A sum of squares for six Majorana fermions with seven couplings

The γᵢ are Hermitian, with γᵢγⱼ + γⱼγᵢ = 2δᵢⱼ, and act on 8 states, of both fermion parities. A string is a Hermitian product such as iγ₁γ₂, and squares to 1. Enclose the lowest eigenvalue E₀ of
  (a) H = −3iγ₁γ₃ + iγ₂γ₃ + 2γ₁γ₃γ₄γ₆ − 4γ₁γ₃γ₅γ₆ − γ₁γ₄γ₅γ₆ − 4γ₂γ₃γ₄γ₆ − γ₂γ₃γ₅γ₆
  (b) H = iγ₁γ₃ − 3iγ₂γ₃ + γ₁γ₃γ₄γ₆ − 3γ₁γ₃γ₅γ₆ + 3γ₁γ₄γ₅γ₆ + 2γ₂γ₃γ₄γ₆ + 2γ₂γ₃γ₅γ₆
  (c) H = 2iγ₁γ₃ + 3iγ₂γ₃ − 3γ₁γ₃γ₄γ₆ − 3γ₁γ₃γ₅γ₆ − γ₁γ₄γ₅γ₆ + 3γ₂γ₃γ₄γ₆ − 2γ₂γ₃γ₅γ₆

Bounds are rounded outwards (lower ones down, upper ones up). Unless stated otherwise, percentages come from the rounded numbers as printed.

(a) Giving each term its own lowest eigenvalue, E₀ ≥ −16. The aim is to write the energy as a constant plus squares A†A, whose means cannot be negative. Take
  A₁ = 10γ₁γ₃γ₄γ₆ + 5γ₁γ₃γ₅γ₆ − 2γ₃γ₄ + 2γ₃γ₅ − 12γ₄γ₅ − 3iγ₁γ₂γ₄γ₆
    A₁†A₁ = 286 − 60γ₁γ₄γ₅γ₆ − 240γ₁γ₃γ₅γ₆ + 60iγ₂γ₃ + 120γ₁γ₃γ₄γ₆ − 12iγ₁γ₂γ₃γ₄γ₅γ₆
  A₂ = 1 − 5γ₂γ₃γ₅γ₆ − 4γ₄γ₅ + 3iγ₁γ₂γ₅γ₆
    A₂†A₂ = 51 − 10γ₂γ₃γ₅γ₆ − 40γ₂γ₃γ₄γ₆ − 30iγ₁γ₃
Let W = A₁†A₁ + 6A₂†A₂, and compare it with the energy term by term:
operator | coefficient in W | in 60H
iγ₁γ₃ | 6·(−30) = −180 | −180
iγ₂γ₃ | 60 | 60
γ₁γ₃γ₄γ₆ | 120 | 120
γ₁γ₃γ₅γ₆ | −240 | −240
γ₁γ₄γ₅γ₆ | −60 | −60
γ₂γ₃γ₄γ₆ | 6·(−40) = −240 | −240
γ₂γ₃γ₅γ₆ | 6·(−10) = −60 | −60
iγ₁γ₂γ₃γ₄γ₅γ₆ | −12 | 0
1 | 286 + 6·51 = 592 | 0
So 60H = W − 592 + 12iγ₁γ₂γ₃γ₄γ₅γ₆. As ⟨W⟩ ≥ 0 and no string's mean exceeds 1 in size, E₀ ≥ (−592 − 12)/60 = −151/15 ≥ −10.0667.

For an upper bound, start from the uniform mixture with γ₂γ₃γ₄γ₆ = γ₁γ₃γ₅γ₆ = 1. With c = cos θ and s = sin θ, U = exp(iθG/2) has U†PU = cP + i·sPG if P anticommutes with G. Apply U in turn for
  G = γ₁γ₂γ₄γ₆, c₁ = 4/5, s₁ = −3/5
  G = iγ₄γ₅, c₂ = 12/13, s₂ = 5/13
  G = γ₁γ₂γ₅γ₆, c₃ = 40/41, s₃ = −9/41
Only products of the fixed strings have nonzero means in the starting state, so ⟨iγ₁γ₃⟩ = −s₁c₃ − c₁s₂s₃ = 348/533, ⟨iγ₂γ₃⟩ = c₂s₃ = −108/533, ⟨γ₁γ₃γ₄γ₆⟩ = −s₂ = −5/13, ⟨γ₁γ₃γ₅γ₆⟩ = c₂c₃ = 480/533, ⟨γ₁γ₄γ₅γ₆⟩ = 0, ⟨γ₂γ₃γ₄γ₆⟩ = c₁c₂ = 48/65, ⟨γ₂γ₃γ₅γ₆⟩ = c₁s₂c₃ − s₁s₃ = 449/2665. This gives ⟨H⟩ = −3·(348/533) − 108/533 + 2·(−5/13) − 4·(480/533) − 4·(48/65) − 449/2665 ≤ −9.6551.

Hence −10.0667 ≤ E₀ ≤ −9.6551, a gap of 4.3% of the trial energy's depth below the spectrum's mean (at 0). Numerically (uncertified) E₀ ≈ −9.9900, so the upper bound has 81% of the slack. Of the unrounded lower bound's slack in the ground state, in shares rounded to add up, the squares in turn hold 94%, 6%, and the leftover terms 0%.

(b) Term by term, E₀ ≥ −15. Take
  A₁ = 1 + 6γ₁γ₃γ₄γ₆ − 3γ₃γ₅ − 3γ₄γ₅ + 3iγ₁γ₂γ₄γ₆
    A₁†A₁ = 64 + 12γ₁γ₃γ₄γ₆ + 36γ₁γ₄γ₅γ₆ − 36γ₁γ₃γ₅γ₆ − 36iγ₂γ₃ − 18iγ₁γ₂γ₃γ₄γ₅γ₆
  A₂ = 1 + 3iγ₁γ₃ − 2iγ₁γ₂γ₄γ₆ − 2iγ₁γ₂γ₅γ₆
    A₂†A₂ = 18 + 6iγ₁γ₃ + 12γ₂γ₃γ₄γ₆ + 12γ₂γ₃γ₅γ₆
Let W = A₁†A₁ + 2A₂†A₂:
operator | in W | in 12H
iγ₁γ₃ | 2·6 = 12 | 12
iγ₂γ₃ | −36 | −36
γ₁γ₃γ₄γ₆ | 12 | 12
γ₁γ₃γ₅γ₆ | −36 | −36
γ₁γ₄γ₅γ₆ | 36 | 36
γ₂γ₃γ₄γ₆ | 2·12 = 24 | 24
γ₂γ₃γ₅γ₆ | 2·12 = 24 | 24
iγ₁γ₂γ₃γ₄γ₅γ₆ | −18 | 0
1 | 64 + 2·18 = 100 | 0
So 12H = W − 100 + 18iγ₁γ₂γ₃γ₄γ₅γ₆. Thus E₀ ≥ (−100 − 18)/12 = −59/6 ≥ −9.8334.

For an upper bound, start from the state with iγ₂γ₃ = iγ₄γ₆ = 1, iγ₁γ₅ = −1. Apply U in turn for
  G = iγ₄γ₅, c₁ = 21/29, s₁ = 20/29
  G = iγ₃γ₄, c₂ = 15/17, s₂ = 8/17
Then ⟨iγ₁γ₃⟩ = −s₁s₂ = −160/493, ⟨iγ₂γ₃⟩ = c₂ = 15/17, ⟨γ₁γ₃γ₄γ₆⟩ = 0, ⟨γ₁γ₃γ₅γ₆⟩ = s₂ = 8/17, ⟨γ₁γ₄γ₅γ₆⟩ = −c₂ = −15/17, ⟨γ₂γ₃γ₄γ₆⟩ = −c₁ = −21/29, ⟨γ₂γ₃γ₅γ₆⟩ = −s₁c₂ = −300/493. This gives ⟨H⟩ = −160/493 − 3·(15/17) − 3·(8/17) + 3·(−15/17) + 2·(−21/29) + 2·(−300/493) = −4780/493 ≤ −9.6957.

Hence −9.8334 ≤ E₀ ≤ −9.6957, a gap of 1.4% of the trial energy's depth below the spectrum's mean (at 0). Numerically E₀ ≈ −9.7723, so the upper bound has 56% of the slack. The squares hold 89%, 11%, and the leftover terms 0%.

(c) Term by term, E₀ ≥ −17. Take
  A₁ = iγ₂γ₃ + γ₁γ₃γ₄γ₆ − iγ₄γ₆ − iγ₁γ₂γ₄γ₆
    A₁†A₁ = 4 + 2γ₂γ₃γ₄γ₆ − 2γ₁γ₃γ₄γ₆ + 2iγ₁γ₃ + 2iγ₂γ₃
  A₂ = 2 − 3γ₂γ₃γ₅γ₆ + 2γ₄γ₅ − iγ₁γ₂γ₅γ₆
    A₂†A₂ = 18 − 12γ₂γ₃γ₅γ₆ + 12γ₂γ₃γ₄γ₆ + 6iγ₁γ₃
  A₃ = 6 − 4γ₁γ₃γ₄γ₆ − 6γ₁γ₃γ₅γ₆ − 3γ₃γ₅ + 4iγ₁γ₂γ₅γ₆
    A₃†A₃ = 113 − 48γ₁γ₃γ₄γ₆ − 72γ₁γ₃γ₅γ₆ − 24γ₁γ₄γ₅γ₆ + 48iγ₂γ₃
Let W = 12A₁†A₁ + 4A₂†A₂ + A₃†A₃:
operator | in W | in 24H
iγ₁γ₃ | 12·2 + 4·6 = 48 | 48
iγ₂γ₃ | 12·2 + 48 = 72 | 72
γ₁γ₃γ₄γ₆ | 12·(−2) − 48 = −72 | −72
γ₁γ₃γ₅γ₆ | −72 | −72
γ₁γ₄γ₅γ₆ | −24 | −24
γ₂γ₃γ₄γ₆ | 12·2 + 4·12 = 72 | 72
γ₂γ₃γ₅γ₆ | 4·(−12) = −48 | −48
1 | 12·4 + 4·18 + 113 = 233 | 0
So 24H = W − 233. As ⟨W⟩ ≥ 0, E₀ ≥ −233/24 ≥ −9.7084.

For an upper bound, start from the state with iγ₂γ₃ = iγ₁γ₅ = iγ₄γ₆ = −1. Apply U in turn for
  G = iγ₃γ₄, c₁ = 4/5, s₁ = −3/5
  G = iγ₄γ₅, c₂ = 4/5, s₂ = −3/5
  G = γ₁γ₂γ₅γ₆, c₃ = 24/25, s₃ = 7/25
Then ⟨iγ₁γ₃⟩ = s₂s₃ = −21/125, ⟨iγ₂γ₃⟩ = −c₁c₃ − s₁c₂s₃ = −396/625, ⟨γ₁γ₃γ₄γ₆⟩ = s₁s₂ = 9/25, ⟨γ₁γ₃γ₅γ₆⟩ = −s₁c₂c₃ + c₁s₃ = 428/625, ⟨γ₁γ₄γ₅γ₆⟩ = c₁c₃ + s₁c₂s₃ = 396/625, ⟨γ₂γ₃γ₄γ₆⟩ = −c₂ = −4/5, ⟨γ₂γ₃γ₅γ₆⟩ = −s₂c₃ = 72/125. This gives ⟨H⟩ = 2·(−21/125) + 3·(−396/625) − 3·(9/25) − 3·(428/625) − 396/625 + 3·(−4/5) − 2·(72/125) = −9.5568.

Hence −9.7084 ≤ E₀ ≤ −9.5568, a gap of 1.6% of the trial energy's depth below the spectrum's mean (at 0). Numerically E₀ ≈ −9.6827, so the upper bound has 83% of the slack. The squares hold 9%, 8%, 83%.